Sums of squares for the gap of a 5-state chain with a matrix-product ground state

On an infinite chain with the states |0⟩, |1⟩, |2⟩, |3⟩, |4⟩, Ω has amplitudes ⋯A(s₁)A(s₂)⋯, where
A(0) = [[1,0,0], [0,1,0], [0,0,2]]
A(1) = [[2,0,0], [0,1,0], [0,0,1]]
A(2) = [[0,0,1], [−2,0,0], [0,1,0]]
A(3) = [[0,1,0], [0,0,−1], [1,0,0]]
A(4) = [[0,1,0], [0,0,−1], [−1,0,0]]
In H = Σhᵢ, each h projects 2 adjacent sites on the kernel of their density matrix in Ω. Bound the bulk gap Δ.

All bounds are rounded outwards (lower ones down, upper ones up). The factor after “at least” comes from the printed bounds, and is rounded down.

The entries of A(s₁)A(s₂) give the 2-site states that occur in Ω:
(1,1): |00⟩ + 2|01⟩ + 2|10⟩ + 4|11⟩ + |23⟩ − |24⟩ − 2|32⟩ − 2|42⟩
(1,2): |03⟩ + |04⟩ + 2|13⟩ + 2|14⟩ + |22⟩ + |30⟩ + |31⟩ + |40⟩ + |41⟩
(1,3): |02⟩ + 2|12⟩ + 2|20⟩ + |21⟩ − |33⟩ − |34⟩ − |43⟩ − |44⟩
(2,1): −2|02⟩ − 2|12⟩ − 2|20⟩ − 4|21⟩ − |33⟩ + |34⟩ − |43⟩ + |44⟩
(2,2): |00⟩ + |01⟩ + |10⟩ + |11⟩ − 2|23⟩ − 2|24⟩ − |32⟩ − |42⟩
(2,3): −|03⟩ − |04⟩ − |13⟩ − |14⟩ − 2|22⟩ − 2|30⟩ − |31⟩ − 2|40⟩ − |41⟩
(3,1): 2|03⟩ − 2|04⟩ + |13⟩ − |14⟩ − 2|22⟩ + |30⟩ + 2|31⟩ − |40⟩ − 2|41⟩
(3,2): 2|02⟩ + |12⟩ + |20⟩ + |21⟩ + |33⟩ + |34⟩ − |43⟩ − |44⟩
(3,3): 4|00⟩ + 2|01⟩ + 2|10⟩ + |11⟩ − |23⟩ − |24⟩ + |32⟩ − |42⟩
They span 9 of 25 dimensions. Products of length 2 span all 3×3 matrices and 3 sites have exactly 9 zero-energy states. So on any longer stretch those differ only by their end indices, and Ω is the infinite chain's only one. The range of h, split into the parts P that it does not mix, is the orthogonal complement, spanned by these vectors:
P₁: |01⟩ − |10⟩; |11⟩ − |23⟩ + |24⟩ + |42⟩; |00⟩ − |11⟩ + |24⟩ − 2|32⟩; |01⟩ + |10⟩ − |11⟩ + |23⟩ − |24⟩ − |32⟩ + 2|42⟩; 2|00⟩ − 2|01⟩ − 2|10⟩ + |11⟩ − |32⟩
P₂: |12⟩ − |20⟩; |33⟩ − |34⟩ − |43⟩ + |44⟩; |02⟩ + |12⟩ − |21⟩ + |43⟩ + |44⟩; |02⟩ − |12⟩ − |21⟩ + |33⟩ − 2|34⟩ − |44⟩; |02⟩ − |20⟩ + |21⟩ − 2|33⟩ + |34⟩ + |44⟩
P₃: |03⟩ − |31⟩; |04⟩ − |41⟩; |13⟩ − |14⟩ − |30⟩ + |40⟩; |03⟩ + |04⟩ − |13⟩ − |30⟩ + |31⟩; |04⟩ − |14⟩ + |31⟩ − |40⟩ + |41⟩; |03⟩ − |04⟩ + 2|22⟩ − |30⟩ − |40⟩

The transfer map E(X) = ΣA(s)XA(s)ᵀ is [[5,2,1], [4,2,2], [2,1,5]] on X₁₁,X₂₂,X₃₃ and [[3,−2,−2], [−2,3,0], [0,1,4]] on X₁₂,X₂₃,X₃₁ (likewise transposed). From (x − 3)²(x − 8)(x² − 4x + 1)(x² − 7x + 8)² = 0 its top eigenvalue is λ = 8, with left eigenvector L = diag(16, 7, 10) and right R = diag(1, 1, 1). The next in modulus is 5.56, so the correlation length is 2.75.

One site has density matrix [[63,59,0,0,0], [59,81,0,0,0], [0,0,54,0,0], [0,0,0,33,13], [0,0,0,13,33]]/264. A single mode Σₓe^(ikx)(Oₓ − ⟨O⟩)Ω is orthogonal to Ω, so Δ is at most its energy f/S, where f and S are the Fourier sums over all x of ⟨O₀†HOₓ⟩ and of the connected Cₓ = ⟨O₀†Oₓ⟩. Cₓ and S come from unrounded values. The 9 best distinct bounds from the |s⟩⟨t| (all of these have ⟨O⟩ = 0), with k the best multiple of π/2 or π/3 for each O:
O | C₀, C₁, C₂ | f | k | S | Δ ≤
|0⟩⟨2| | 9/44, 5/132, 113/4224 | 0.213 − 0.0428 cos k | 0 | 403/880 | 0.372
|0⟩⟨4| | 1/8, 25/1056, 5/264 | 0.136 − 0.0312 cos k | 0 | 131/440 | 0.352
|1⟩⟨2| | 9/44, 49/1056, 247/8448 | 0.22687 − 0.018263 cos k | 0 | 217/440 | 0.423
|1⟩⟨4| | 1/8, 59/2112, 0.0244 | 0.134 − 0.0164 cos k | 0 | 0.347 | 0.339
|2⟩⟨0| | 21/88, 5/132, 113/4224 | 0.2675 − 0.05438 cos k | 0 | 433/880 | 0.434
|2⟩⟨1| | 27/88, 49/1056, 247/8448 | 0.305 − 0.0748 cos k | 0 | 131/220 | 0.387
|2⟩⟨4| | 1/8, 7/264, 151/8448 | 0.1311 − 0.01338 cos k | 0 | 519/1760 | 0.400
|3⟩⟨0| | 21/88, 25/1056, 1/96 | 0.2346 − 0.06657 cos k | 0 | 109/330 | 0.509
|3⟩⟨1| | 27/88, 59/2112, 0.00811 | 0.2816 − 0.09023 cos k | 0 | 135/352 | 0.499
Optimizing a plane wave of one tensor B that replaces the A's on 1, 2, 3 sites (36, 180, 900 parameters, 7 s) gives Δ ≤ 0.0291, 0.0261, 0.0255 at k = 0.

Lower bounds. Let εₘ be the least nonzero level of m consecutive terms with open ends. Terms more than 1 apart commute, so their products are ≥ 0, and ‖h‖ ≤ 1. Squaring the block and adding its translates, as Knabe did, then gives Δ ≥ (mεₘ − 1)/(m − 1), which no length below makes positive. More flexibly, a semidefinite program makes Σᵢⱼhᵢhⱼ/(m − |i − j|) − γΣhᵢ/m + Y⊗1 − 1⊗Y ≥ 0 on the block, where Y acts on the excited states of m − 1 terms, within each class of strings that they connect. Over all translates Y cancels and only distant products are missing, so H² ≥ γH and Δ ≥ γ.
m | largest matrix | εₘ ≥ | unknowns in Y | γ | seconds
2 | 42 | 0.0782 | 51 | fails (≈ −0.48) | 0.05
3 | 209 | 0.0621 | 2301 | fails (≈ −0.0094) | 7

So Δ ≤ 0.0255, and none of these lower bounds is positive. The level ε₃ exceeds Δ by a factor of at least 2.4. A ring of 6 sites has gap 0.0197 (uncertified).